One qubit and one mode with rotating-wave coupling

With Pauli matrices X, Y, Z and an untruncated oscillator a, in units of a's quantum,
H = 0.5Z + a†a + [(0.8X − 0.8iY)a† + h.c.].
Bound the ground energy E from below, by sums of squares and by constraints on the ground state's moments.

Bounds are rounded outwards (lower ones down, upper ones up). Gaps and percentages come from the printed numbers.

H is real and commutes with Z(−1)^(a†a). A Ritz state with up to 2 quanta gives E ≤ −1.09999999, which is S ≈ 0.600 below the uncoupled level at −0.500. Dropping the square A†A with A = 0.8X − 0.8iY + a leaves −1.28 − 0.78Z, so E ≥ −2.0600, a gap of 1.6 S.

Any other squares A†A may be dropped too, if what remains acts on the qubit alone. Letting A combine a, a† and qubit operators of the same symmetry gives −1.4780, closing 61% of that gap. Further terms in A, the best pair first:
Za and Za†: −1.10000001, 99.999998% closed.

Rounded, such a certificate is H = R + Σ Qᵢⱼvᵢ†vⱼ, with Q positive semidefinite and given by its lower triangle:
v = (X, iY, a, a†, Za, Za†),
Q = [0.4; −0.1, 0.4; 0.25, −0.25, 0.35; 0.15, 0.15, 0, 0.15; −0.25, 0.25, −0.15, 0, 0.35; 0.15, 0.15, 0, 0.15, 0, 0.15].
Expanding reproduces H's terms with oscillators, here up to adjoints:
Xa: 0.25 + 0.15 + 0.25 + 0.15 = 0.8
iYa: 0.25 + 0.15 + 0.25 + 0.15 = 0.8
a†a: 0.35 + 0.15 + 0.35 + 0.15 = 1
Za†a: −2·0.15 + 2·0.15 = 0
What remains is R = −1.1, so E ≥ −1.1. This short version closes 99.999999% of the first gap.

Allowing every A that is linear in the oscillator is the same as minimizing ⟨H⟩ over moments of degree 2 with all ⟨A†A⟩ ≥ 0, and gives −1.10000000. An eigenstate also has ⟨[H, O]⟩ = 0.
A ground state has ⟨O†[H, O]⟩ ≥ 0 as well, since O cannot lower its energy. One case limits the fourth moment:
O = a²: ⟨1.6Xa†²a − 1.6iYa†²a + 2a†²a²⟩ ≤ 0.

With O running over the products whose commutator fits the degree, and ⟨Oᵢ†[H, Oⱼ]⟩ a positive matrix, these constraints leave the bound at −1.10000000, a gap of 1.7e-8 S, both at degree 2 (7 moments, 20 ms) and at degree 4 (17 moments, 20 ms). The solver's residuals are bounded with the ground state's ‖aᵏψ‖ ≤ 1.6ᵏ, which follows from taking those powers for O. Maximizing ⟨H⟩ under all the constraints gives E ≤ −0.92 with no trial state.

With ⟨H⟩ held below the Ritz bound, the squares and commutators of degree 4, with the limits on fourth moments, enclose these moments of the equal mixture of ground states:
moment | optimum with squares of degree 2 (uncertified) | proved
⟨Z⟩ | within 1e-4 of 0 | [−0.0001, 0.0001]
⟨Xa⟩ | −0.500 | [−0.5001, −0.4999]
⟨iYa⟩ | −0.500 | [−0.5001, −0.4999]
⟨a²⟩ | within 1e-4 of 0 | [−0.0001, 0.0001]
⟨a†a⟩ | 0.500 | [0.4999, 0.5001]